Casimir inequalities for the spin-½ Heisenberg diamond chain

Each cell n ∈ ℤ has spins aₙ, bₙ and cₙ of length ½ (ħ = 1), and

H = Σₙ [2 (aₙ·bₙ + aₙ·cₙ + bₙ·aₙ₊₁ + cₙ·aₙ₊₁) + bₙ·cₙ].

Bound the ground-state energy per cell, e, in exact rationals by adding angular momenta.

Bounds and percentage ranges are rounded outwards (lower ends down, upper ends up). The gap and percentages come from the printed bounds.

Averaged over n, let x = ⟨aₙ·bₙ + aₙ·cₙ + bₙ·aₙ₊₁ + cₙ·aₙ₊₁⟩/4 and y = ⟨bₙ·cₙ⟩, so that e = 8x + y. A block here is two groups of spins, with one coupling inside each and one between them. The pairs in a group of total length A add up to [A(A + 1) − Σs(s + 1)]/2, and groups of lengths A ≥ B have a scalar product in [−B(A + 1), AB]. A block's lowest level, averaged over its images under the lattice's symmetries, is a linear inequality on the means, and a linear program combines these.

Single bonds give x ≥ −3/4 and y ≥ −3/4, so e ≥ −6 − 3/4 = −27/4 = −6.75.

Blocks of three spins:
- a₁·(b₁ + c₁) ≥ −½×(1 + 1), so x ≥ −1/2 (the last optimum had −3/4).
- (a₁ + b₁ + c₁)² ≥ 3/4 (spin ½ or more) puts its three pairs' sum at or above (3/4 − 3×3/4)/2, so 2x + y ≥ −3/4 (was −9/4).
Then e = 6x + (2x + y) ≥ −3 − 3/4 = −15/4 = −3.75. An optimal point is x = −1/2, y = 1/4.

Blocks of four spins:
- a₂·(b₁ + c₁ + b₂) ≥ −½×(3/2 + 1), so x ≥ −5/12 (was −1/2).
Then e = 6x + (2x + y) ≥ −5/2 − 3/4 = −13/4 = −3.25. An optimal point is x = −5/12, y = 1/12.

Blocks of five spins:
- a₂·(b₁ + c₁ + b₂ + c₂) ≥ −½×(2 + 1), so x ≥ −3/8 (was −5/12).
Then e = 6x + (2x + y) ≥ −9/4 − 3/4 = −3. An optimal point is x = −3/8, y = 0. Such blocks of six gain nothing in x and y alone.

Bring in the uncoupled p = ⟨bₙ·cₙ₊₁ + cₙ·bₙ₊₁⟩/2 and q = ⟨bₙ·bₙ₊₁ + cₙ·cₙ₊₁⟩/2, which must cancel in the end:
- With b₁ + c₁ + b₂ + c₂ of length 0, 1 or 2, 4 a₂·(b₁ + c₁ + b₂ + c₂) + b₁·c₁ + b₁·b₂ + b₁·c₂ + c₁·b₂ + c₁·c₂ + b₂·c₂ is at least 0 − 3/2 = −3/2, −4 − 1/2 = −9/2 or −6 + 3/2 = −9/2, so 8x + y + p + q ≥ −9/4.
- With b₁ + c₁ of length 0 or 1, −2 b₂·(b₁ + c₁) + b₁·c₁ is at least 0 − 3/4 = −3/4 or −1 + 1/4 = −3/4, so y − 2p − 2q ≥ −3/4.
Then e = (8/3)x + (2/3)(8x + y + p + q) + (1/3)(y − 2p − 2q) ≥ −1 − 3/2 − 1/4 = −11/4 = −2.75. An optimal point is x = −3/8, y = 1/4, p = 1/4, q = 1/4.

All two-group blocks of up to six among seven consecutive spins (ordered a₁, b₁, c₁, a₂, …), with 9 unknowns, stay at −11/4. The uncoupled p and q were picked with hindsight, by trying subsets of the means in this program's certificate.

From above, take products of blocks in which two groups at full length are coupled to their least total spin. The projection theorem gives the moments, and a bond between blocks has their product. Periods of 1, 2 and 3 cells were searched.
- Single spins, repeated every cell: point a₁ up and b₁, c₁ down. Then x = −1/4 and y = 1/4, so e ≤ −7/4 = −1.75.
- Pairs, repeated every two cells: couple a₁ with b₁ to a singlet, so that ⟨a₁·b₁⟩ = −3/4; likewise c₁ with a₂; likewise b₂ with c₂. Then x = (−2×3/4 + 6×0)/8 = −3/16 and y = (0 − 3/4)/2 = −3/8, so e ≤ −15/8 = −1.875.
- Up to five spins, repeated every two cells: couple a₁ + a₂ (spin 1) with b₁ + c₁ (spin 1) to a singlet, so that, for example, ⟨a₁·b₁⟩ = −1/2; couple b₂ with c₂ to a singlet, so that ⟨b₂·c₂⟩ = −3/4. Then x = (−4×1/2 + 4×0)/8 = −1/4 and y = (1/4 − 3/4)/2 = −1/4, so e ≤ −9/4 = −2.25.

Numerically, locally translation-invariant density matrices on 11 spins certify e ≥ −2.6623 (1 s for the best cluster tried), and a matrix-product state of bond dimension 32 certifies e ≤ −2.6581 (0.5 s). The gap between the rational bounds −11/4 and −9/4 is 0.500, about 19% of |e| ≈ 2.6581. By the numerical bounds, the rational lower bound's own error is 17 to 19% of that gap.

The matrix-product state has x = −0.3635, y = 0.2500, p = 0.2142 and q = 0.2142 (uncertified). Its excess over −11/4 is the sum of each inequality's slack times its multiplier:

inequality | slack | multiplier | product
x ≥ −3/8 | 0.0115 | 8/3 | 0.0307
8x + y + p + q ≥ −9/4 | 0.0204 | 2/3 | 0.0136
y − 2p − 2q ≥ −3/4 | 0.1432 | 1/3 | 0.0477

These products, from the rounded means, add up to 0.0920.

With coupling J on the y bonds, e = 8x + Jy. Leaving out the uncoupled pairs, the inequalities above give:

J | optimal x, y | e ≥
0 to 4 | −3/8, 0 | −3
4 to 8 | 0, −3/4 | −(3/4)J